Sharing the kinetic energy among the terms of the potential −0.25/r + r⁶

In the continuum in three dimensions, H = −∇² + V(r) (ħ = 1, mass ½), with V(r) = −0.25/r + r⁶. Bound the lowest level E for ℓ = 0, ℓ = 1 and ℓ = 3 by splitting H into two one-term problems. Errors, in brackets, are relative to the kinetic energy.

Bounds are rounded outwards (lower ones down, upper ones up), and the scaled levels ε are rounded down. Errors come from the printed numbers.

Give each term a share x of T = −∇². The lowest level of a sum is at least the sum of the lowest levels, which by scaling are 0.0625ε/x for −0.25/r and x^(3/4) ε for r⁶. Each ε is the level for coefficients of unit size. It depends on λ, where the centrifugal term is (λ² − ¼)/r². For −1/r, ε = −1/(1 + 2λ)². Validated node counts bound ε from below in the other cases. The best shares make ⟨T⟩ equal in the pieces' own ground states. Next, λ²/r² can have its own shares y, so that a piece's kinetic part is proportional to x(−d²/dr² − 1/(4r²)) + yλ²/r², and its own λ is λ√(y/x). The best y make the pieces agree on ⟨1/r²⟩ too. Moments are uncertified, as is a piece's slack, which is its energy in the true state minus its lowest level. Errors are measured from the middle of the true level's interval.

For ℓ = 0, λ = 0.5, and the true level has 3.9445 < E < 3.9446, ⟨T⟩ ≈ 3.31 and ⟨1/r²⟩ ≈ 3.90. With ε = −0.25 and 4.33859, equal shares give −0.031 + 2.580, or E ≥ 2.54 (42%), and ⟨T⟩ ≈ 0.0625 and 3.87. Shares 0.0687 and 0.9313 give −0.2274 + 4.1131, or E ≥ 3.885 (1.8%), with ⟨T⟩ ≈ 3.31 and 3.31, and ⟨1/r²⟩ ≈ 6.62 and 3.76. With both kinds of share:
term | x | y | own λ | ε | level | ⟨1/r²⟩ | share of slack
−0.25/r | 0.027 | 0.148 | 1.1706 | −0.0895737 | −0.2073 | 3.93 | 96%
r⁶ | 0.973 | 0.852 | 0.46788 | 4.22028 | 4.1345 | 3.95 | 4%
This sums to E ≥ 3.927 (0.53%), so y removes 71% of the error. The radial function exp(−½(r/b)²) has ⟨H⟩ ≈ 1.5/b² − 0.282095/b + 13.125b⁶. At b = 0.659 that is 3.454 − 0.428 + 1.075, so E ≤ 4.11 (5.0%). The radial function exp(−½(r/b)^2.6) has ⟨H⟩ ≈ 2.23058/b² − 0.322139/b + 3.41934b⁶. At b = 0.82 that is 3.3173 − 0.3929 + 1.0395, so E ≤ 3.964 (0.59%).

For ℓ = 1, λ = 1.5, and the true level has 8.17842 < E < 8.17843, ⟨T⟩ ≈ 6.39 and ⟨1/r²⟩ ≈ 1.53. With ε = −0.0625 and 8.46549, equal shares give −0.008 + 5.034, or E ≥ 5.02 (49%), and ⟨T⟩ ≈ 0.0156 and 7.55. Shares 0.0247 and 0.9753 give −0.1581 + 8.3082, or E ≥ 8.150 (0.44%), with ⟨T⟩ ≈ 6.40 and 6.39, and ⟨1/r²⟩ ≈ 2.13 and 1.52. With both kinds of share:
term | x | y | own λ | ε | level | ⟨1/r²⟩
−0.25/r | 0.0057 | 0.0374 | 3.8423 | −0.0132588 | −0.14538 | 1.53
r⁶ | 0.9943 | 0.9626 | 1.4759 | 8.35655 | 8.32080 | 1.53
This sums to E ≥ 8.1754 (0.047%), so y removes 89% of the error. The radial function r exp(−½(r/b)^2.7) has ⟨H⟩ ≈ 4.27857/b² − 0.23404/b + 6.96506b⁶. At b = 0.818 that is 6.3943 − 0.2861 + 2.0866, so E ≤ 8.195 (0.26%).

For ℓ = 3, λ = 3.5, and the true level has 18.680370 < E < 18.680371, ⟨T⟩ ≈ 14.2 and ⟨1/r²⟩ ≈ 0.839. With ε = −0.015625 and 18.9027, equal shares give −0.002 + 11.24, or E ≥ 11.2 (53%), and ⟨T⟩ ≈ 0.00391 and 16.9. Shares 0.00829 and 0.99171 give −0.1178 + 18.7851, or E ≥ 18.667 (0.094%), with ⟨T⟩ ≈ 14.2 and 14.2, and ⟨1/r²⟩ ≈ 1.01 and 0.838. With both kinds of share:
term | x | y | own λ | ε | level | ⟨1/r²⟩
−0.25/r | 0.0014 | 0.0103 | 9.4934 | −0.0025033 | −0.111754 | 0.841
r⁶ | 0.9986 | 0.9897 | 3.4844 | 18.8112 | 18.791445 | 0.839
This sums to E ≥ 18.67969 (0.0048%), so y removes 95% of the error. The radial function r³ exp(−½(r/b)^2.8) has ⟨H⟩ ≈ 9.27173/b² − 0.178963/b + 16.9455b⁶. At b = 0.808 that is 14.2016 − 0.2215 + 4.7154, so E ≤ 18.696 (0.11%).